The saturation field of the spin-½ Heisenberg dimer–plaquette chain

Each cell n ∈ ℤ has spins aₙ, bₙ, cₙ and dₙ of length ½ (ħ = 1), and

H = H₀ − h Sᶻ_total, with H₀ = Σₙ [−aₙ·bₙ − aₙ·cₙ − bₙ·dₙ − cₙ·dₙ + 1.5 bₙ·cₙ + dₙ·aₙ₊₁].

Bracket h_sat, the least h at which the polarized state is a ground state.

Bounds and percentage ranges are rounded outwards (lower ends down, upper ends up), but values after ≈ are rounded to the nearest. Excesses come from the printed numbers.

The polarized state has ⟨H₀⟩ = −4 × 1/4 + 1.5 × 1/4 + 1/4 = −0.375 per cell. A magnon (one spin lowered by a step) of momentum k costs an eigenvalue of h + T, where the Hermitian matrix T has

T_aa = 0.5, T_bb = 0.25, T_cc = 0.25, T_dd = 0.5, T_ab = −0.5, T_ac = −0.5, T_ad = 0.5 e^(−ik), T_bc = 0.75, T_bd = −0.5, T_cd = −0.5.

With u = cos k, det(h + T) = (h − 0.5)(h³ + 2h² + 0.5u − 0.5). This is h²(h + 2)(h − 0.5) at k = 0 and (h + 1)(h − 0.5)(h² + h − 1) at k = π. Over all k, the largest root in h occurs at k = π. Below it a magnon lowers the energy, so h_sat ≥ h₁ = (−1 + √5)/2 ≈ 0.61803.

For each spin let ν = ½ − Sᶻ and β = S⁺. Then, summing the quadratic form over sites, H = const + β†(h + T)β + V, with

V = Σₙ [−ν(aₙ)ν(bₙ) − ν(aₙ)ν(cₙ) − ν(bₙ)ν(dₙ) − ν(cₙ)ν(dₙ) + 1.5 ν(bₙ)ν(cₙ) + ν(dₙ)ν(aₙ₊₁)].

Magnons attract through ν(aₙ)ν(bₙ), ν(aₙ)ν(cₙ), ν(bₙ)ν(dₙ) and ν(cₙ)ν(dₙ), so h₁ might not suffice.

N magnons that change H₀ by E prove h_sat ≥ −E/N. Each row below limits the span from the first magnon to the last, in sites ordered a₁, b₁, c₁, d₁, a₂, …, which cramps the larger N.

N | greatest span | states | momentum | mean span | h_sat ≥ | above h₁?
2 | 48 | 192 | 0 | 2.1 | 0.64038 | yes
3 | 24 | 1104 | 0 | 4.2 | 0.68718 | yes
4 | 16 | 2240 | 0 | 6.1 | 0.69518 | yes
5 | 12 | 1980 | 0 | 7.8 | 0.70957 | yes
6 | 12 | 3168 | 0 | 9.8 | 0.70852 | yes

The five magnons favour a₁b₁d₁b₂d₂ (6.3%), a₁b₁d₁c₂d₂ (6.3%) and a₁b₁a₂b₂d₂ (6.3%), with the rest spread over other configurations. A matrix-product state of bond dimension 2 has ⟨H₀⟩ ≤ −1.874999 and ⟨Sᶻ⟩ ≥ −0.000001 per cell, which gives h_sat ≥ (−0.375 + 1.874999)/(2 + 0.000001) ≥ 0.74999.

From above, H is the sum of the translates of

K = −a₁·b₁ − a₁·c₁ − b₁·d₁ − c₁·d₁ + (3/2) b₁·c₁ + d₁·a₂ − h[(1/2) (aᶻ₁ + aᶻ₂) + bᶻ₁ + cᶻ₁ + dᶻ₁],

whose polarized state lies below all its states with 1, 2, 3 and 4 magnons beyond h ≈ 1.3184, 0.884, 0.679 and 0.229 respectively (no larger number needs more than the highest of these), so h_sat ≤ 1.319. Longer runs of sites, and added terms that cancel between translates, give these upper bounds:

best cluster tried of each length | equal shares | best terms added | excess over 0.74999 | time
a₁…a₂ | 1.319 | 0.7586 | 1.1% | 0.07 s
b₁…c₂ | 0.75001 | 0.75001 | 0.0027% | 0.07 s

So 0.74999 ≤ h_sat ≤ 0.75001, which exceeds h₁ by 21.3 to 21.4%. The lower bound comes from the matrix-product state, and the upper from the row b₁…c₂, by separate certificates that are not printed.

With coupling g on dₙ·aₙ₊₁, the cluster d₁…a₄ confirms each h₁ as h_sat to 0.00001:

g | h₁ | reached at
0.25 | 0.5 | every k
0.5 | 0.5 | every k
1.5 | 1 | k = π
2 | √2 ≈ 1.4142 | k = π
3 | (1 + √13)/2 ≈ 2.3028 | k = π